Zero-point energy of singlet HGeCl with the exact kinetic energy

In singlet HGeCl, let ρ₁ and ρ₂ be the vectors from the central Ge to H and Cl, in units of 1.605 and 2.207 Å, and θ the angle between them. Put uᵢ = 1/|ρᵢ|, zᵢ = 1 − uᵢ and d = cos θ + 0.068. With the commonest isotopes and the centre of mass removed, in cm⁻¹,

H = −6.493∇₁² − 0.09897∇₂² − (0.2975∇₁ + 0.2164∇₂)² + V₁ + V₂ + (6.493u₁² + 0.09897u₂²)(2960d² + 710d³) + W,
V₁ = 132000z₁² − 28000z₁³ + 10000z₁⁶,
V₂ = 256000z₂² − 472000z₂³ + 50000000z₂⁶,
W = 7800z₁z₂ + 5500z₁u₁d − 13000z₂u₁d.

The potential was fitted to B3LYP/def2-TZVPP gradients near equilibrium, except for the sixth powers, which were added to keep each Vᵢ above most of its quadratic term. The rounded numbers define H. Bound the lowest of its levels E₀ ≤ E₁ ≤ … with zero angular momentum. All claims are about this model, not about experiment.

Bounds, including any figure marked "at least", are rounded outwards (lower ones down, upper ones up), and the coefficients of inequalities in the safe direction. Gaps and percentages come from the printed bounds.

Three steps lead to a solvable operator below H. The term with the sum of gradients is the central Ge atom's kinetic energy, which is nonnegative and is dropped. By Sturm's theorem V₁ ≥ 113000z₁² and V₂ ≥ 208000z₂². And completing squares, 7800z₁z₂ ≥ −1180z₁² − 12900z₂², 5500z₁u₁d ≥ −4960z₁² − 235·6.493u₁²d² and −13000z₂u₁d ≥ −27700z₂² − 235·6.493u₁²d²; the bend on the other bond is lowered by the same 470d², to match.

At zero angular momentum ψ depends only on the lengths ρᵢ and on c = cos θ, and on ρ₁ρ₂ψ each −∇ᵢ² acts as −∂²/∂ρᵢ² + uᵢ²L², with L² = −∂_c(1 − c²)∂_c. What is left therefore separates, since both bonds see the same angular operator L² + 2490d² + 710d³. Its lowest levels λ are at least 48.96 and 147.13, as found in Legendre polynomials with the potential among high degrees replaced by its minimum.

Each bond is then a Kratzer problem k(−∂²/∂ρ² + λu²) + Dz², with levels D(1 − g/n²) for g = D/k and n = v + ½ + √(g + λ + ¼), v = 0, 1, …. For Ge–H, k = 6.493 and D = 113000 − 1180 − 4960 = 106860, so g ≈ 16457.7 and the lowest has n − √g ≈ 0.691652 and an energy of at least 1143. For Ge–Cl, k = 0.09897 and D = 208000 − 12900 − 27700 = 167400, so g ≈ 1691420 and the lowest has n − √g ≈ 0.518919 and an energy of at least 133.5. Adding the two bonds' energies at the same λ, for quanta (v₁, v₂, angular), gives E₀ ≥ 1276.5 from (0, 0, 0), E₁ ≥ 1533.33 from (0, 1, 0), E₂ ≥ 1789.56 from (0, 2, 0) and E₃ ≥ 1908.79 from (0, 0, 1) (200 ms).

That bound on E₀ is 193.2 under the best upper bound below, or 13% of E₀. In the best trial state below (uncertified), the central atom's kinetic energy accounts for 39.7 of it, the lowered stretching curves for 83.6 and the cross terms for 63.3; the other 6.6 is gained by relaxing the state.

Temple's inequality needs a bound on E₁ above E₀ ≈ 1469.7, and 1533.33 leaves a margin of only 64. Call the separable operator H₀. The levels of H₀ + t(H − H₀) rise with t, so a lower bound at one t holds at all larger t, and for H. If at some t a level's Ritz value is under the known bound on the next, Lehmann's method bounds that level and all lower ones from below. Starting from the separable state (0, 2, 0), with 520 functions (29 s):

t | known | Ritz value of the level beneath, at this t | new bounds
0.76 | E₂ ≥ 1789.56 | 1776.2 | E₁ ≥ 1776.2

Now take ρ₁^142.5 exp(−142ρ₁) ρ₂^1326.4 exp(−1325ρ₂) (1 − cos θ)^29(1 + cos θ)^25 times a polynomial in ρ₁, ρ₂ and cos θ. All integrals are rational multiples of its norm (4.3 s). The Ritz energy ε is an upper bound, and with E₁ ≥ 1776.2 and the variance σ², Temple's lower bound is ε − σ²/(1776.2 − ε), provided that the denominator is positive.

degree | functions | ε | σ² | Temple's bound | gap/E₀
0 | 1 | 1473 | 3418 | 1460 | 0.88%
2 | 10 | 1470.0 | 656.4 | 1467.8 | 0.15%
4 | 35 | 1469.708 | 20.91 | 1469.639 | 0.0047%
6 | 84 | 1469.7019 | 1.938 | 1469.6955 | 0.00044%
8 | 165 | 1469.70148 | 0.1928 | 1469.70084 | 4.4×10⁻⁵%
10 | 286 | 1469.70145 | 0.02415 | 1469.70136 | 6.1×10⁻⁶%

So 1469.70136 ≤ E₀ ≤ 1469.70145 for singlet HGeCl. The harmonic frequencies of this H are 1865.1, 720.5 and 384.6, and half their sum, 1485.1, is too high by at least 15. The best state has ⟨z₁⟩ = 0.0108, ⟨z₂⟩ = 0.00155 and ⟨d⟩ = −0.0047, uncertified.

Gaps and ratios use the printed bounds unless stated. Intermediate decimals and uncertified values are each rounded from full precision. The final lower bound is the row of degree 10.